Ising model on the triangles-in-kagome lattice, with J₁, J₁′ and h

The infinite triangles-in-kagome lattice has sites (2,0), (0,2), (2,2) of type A and (−1,−1), (2,−1), (1,1), (2,1), (−1,2), (1,2) of type B, repeated with periods (4,0) and (0,4), with metric R² = x² + xy + y². Each site has a spin σ = ±1, and H = Σ J σᵢσⱼ − Σ h σᵢ, counting each pair once, with couplings labelled by symmetry class.

class | R² | example | pairs per site
1 | 1 | (2,0) to (1,1), A–B | 4/3
1′ | 1 | (1,1) to (2,1), B–B | 2/3

Bound the ground-state energy per site, E₀, for (J₁, J₁′, h) = (10, 11, 10), (3, 2, 1) and (−3, 1, 1).

With spatial averages M = ⟨σ⟩ and C = ⟨σᵢσⱼ⟩, the energy per site is E = (4/3)J₁C₁ + (2/3)J₁′C₁′ − (1/3)hM_A − (2/3)hM_B. An inequality that holds in every state of a small cluster can be averaged over all the cluster's symmetry images. That makes it a linear constraint on these moments in any configuration, periodic or not. Below, a, b, c, … are the values on a cluster's sites, in order, and brackets give the classes of their pairs. Each step adds a constraint that the last optimum violates, and minimizes E again. The steps were picked from a wider search, with the final certificate known.

For (10, 11, 10), E = −(10/3)M_A − (20/3)M_B + (40/3)C₁ + (22/3)C₁′. Term by term, E ≥ −92/3 at the moments (M_A, M_B, C₁, C₁′) = (1, 1, −1, −1).
On the pair a (2,0), b (1,1) [types AB; in class 1], L₁ = ⟨(1−a)(1−b)⟩ = 1 − M_A − M_B + C₁ ≥ 0. It was −2 at the last optimum; now linear programming gives E ≥ −24 at (−1, 1, −1, −1).
On (1,1), (2,1) [types BB; in class 1′], L₂ = ⟨(1−a)(1−b)⟩ = 1 − 2M_B + C₁′ ≥ 0. It was −2; now E ≥ −62/3 at (0, 0, −1, −1).
On the equilateral triangle a (2,0), b (1,1), c (2,1) [types ABB; ab, ac in class 1; bc in 1′], ⟨(a+b+c)²⟩ = 3 + 4C₁ + 2C₁′ ≥ 1, as the sum is odd, so L₃ = 1 + 2C₁ + C₁′ ≥ 0. It was −2; now E ≥ −32/3 at (1, 0, 0, −1).
On (1,1), (2,1), (1,2) [types BBB; all pairs in class 1′], (a+b+c)² ≥ 1 gives L₄ = 1 + 3C₁′ ≥ 0. It was −2; now E ≥ −92/9 at (1/3, 1/3, −1/3, −1/3).
The certificate is E + 92/9 = (10/3)L₁ + (5/3)L₂ + 5L₃ + (2/9)L₄, in which no term is negative. From above, a search of periodic cells suggests σ = −1 only where x − y ≡ 0 mod 4 (9-site cell). Per cell 8 of 12 and 4 of 6 pairs are antiparallel, which matches the optimum, so E₀ = −92/9.
Relative to the ordering energy (a uniformly random configuration’s energy minus this one’s), 92/9, the gap went 200%, 135%, 102%, 4.3%, 0, and dropping one constraint reopens it to 57% (L₁), 22% (L₂), 65% (L₃) or 4.3% (L₄). As M_B = 1/3 − (1/2)L₂ + (1/6)L₄, any configuration within ε of E₀ has 1/3 − (3/10)ε ≤ M_B ≤ 1/3 + (3/4)ε.

For (3, 2, 1), E = −(1/3)M_A − (2/3)M_B + 4C₁ + (4/3)C₁′. With L₁ to L₄, E ≥ −3 at (−1, 1, −1, 1).
The certificate is E + 3 = (1/3)L₁ + (1/6)L₂ + (7/6)L₃ + (4/3)(1 + C₁). Take σ = −1 on type A and σ = +1 on type B. Per cell 12 of 12 and 0 of 6 pairs are antiparallel, which matches the optimum, so E₀ = −3.
Relative to the ordering energy, 3, dropping one constraint reopens the gap to 22% (L₁) or 52% (L₃). Dropping just L₂ costs nothing. For general couplings the multipliers are h/3 on L₁, h/6 on L₂, (4J₁′ − h)/6 on L₃ and (4J₁ − 4J₁′)/3 on (1 + C₁). Varying J₁′ alone, the proof holds for 1/4 ≤ J₁′ ≤ 3. Above 3 the structure is beaten by σ = −1 only where x − y ≡ 0 mod 4 (9-site cell), with moments (1/3, 1/3, −1/3, −1/3).

For (−3, 1, 1), E = −(1/3)M_A − (2/3)M_B − 4C₁ + (2/3)C₁′. With L₁ to L₄, E ≥ −43/9 at (1, 1/3, 1, −1/3).
On the sites of L₁, L₅ = ⟨(1−a)(1+b)⟩ = 1 − M_A + M_B − C₁ ≥ 0. It was −2/3; now E ≥ −41/9 at (1/3, 1/3, 1, −1/3).
On the sites of L₃, (b+c−a)² ≥ 1 gives L₆ = 1 − 2C₁ + C₁′ ≥ 0. It was −4/3; now E ≥ −13/3 at (1, 1, 1, 1).
The certificate is E + 13/3 = (1/3)L₂ + (1/3)L₆ + (1/3)(1 − M_A) + (10/3)(1 − C₁). Take σ = +1 everywhere. Per cell 0 of 12 and 0 of 6 pairs are antiparallel, which matches the optimum, so E₀ = −13/3.
Relative to the ordering energy, 13/3, the gap went 10%, 5.1%, 0, and dropping one constraint reopens it to 5.1% (L₆). Dropping just L₂ costs nothing. For general couplings the multipliers are h/3 on L₂, (2J₁′ − h)/3 on L₆, h/3 on (1 − M_A) and (2h − 4J₁ − 4J₁′)/3 on (1 − C₁). Varying h alone, the proof holds for 0 ≤ h ≤ 2.

The searches whose results were kept took 0.3 s.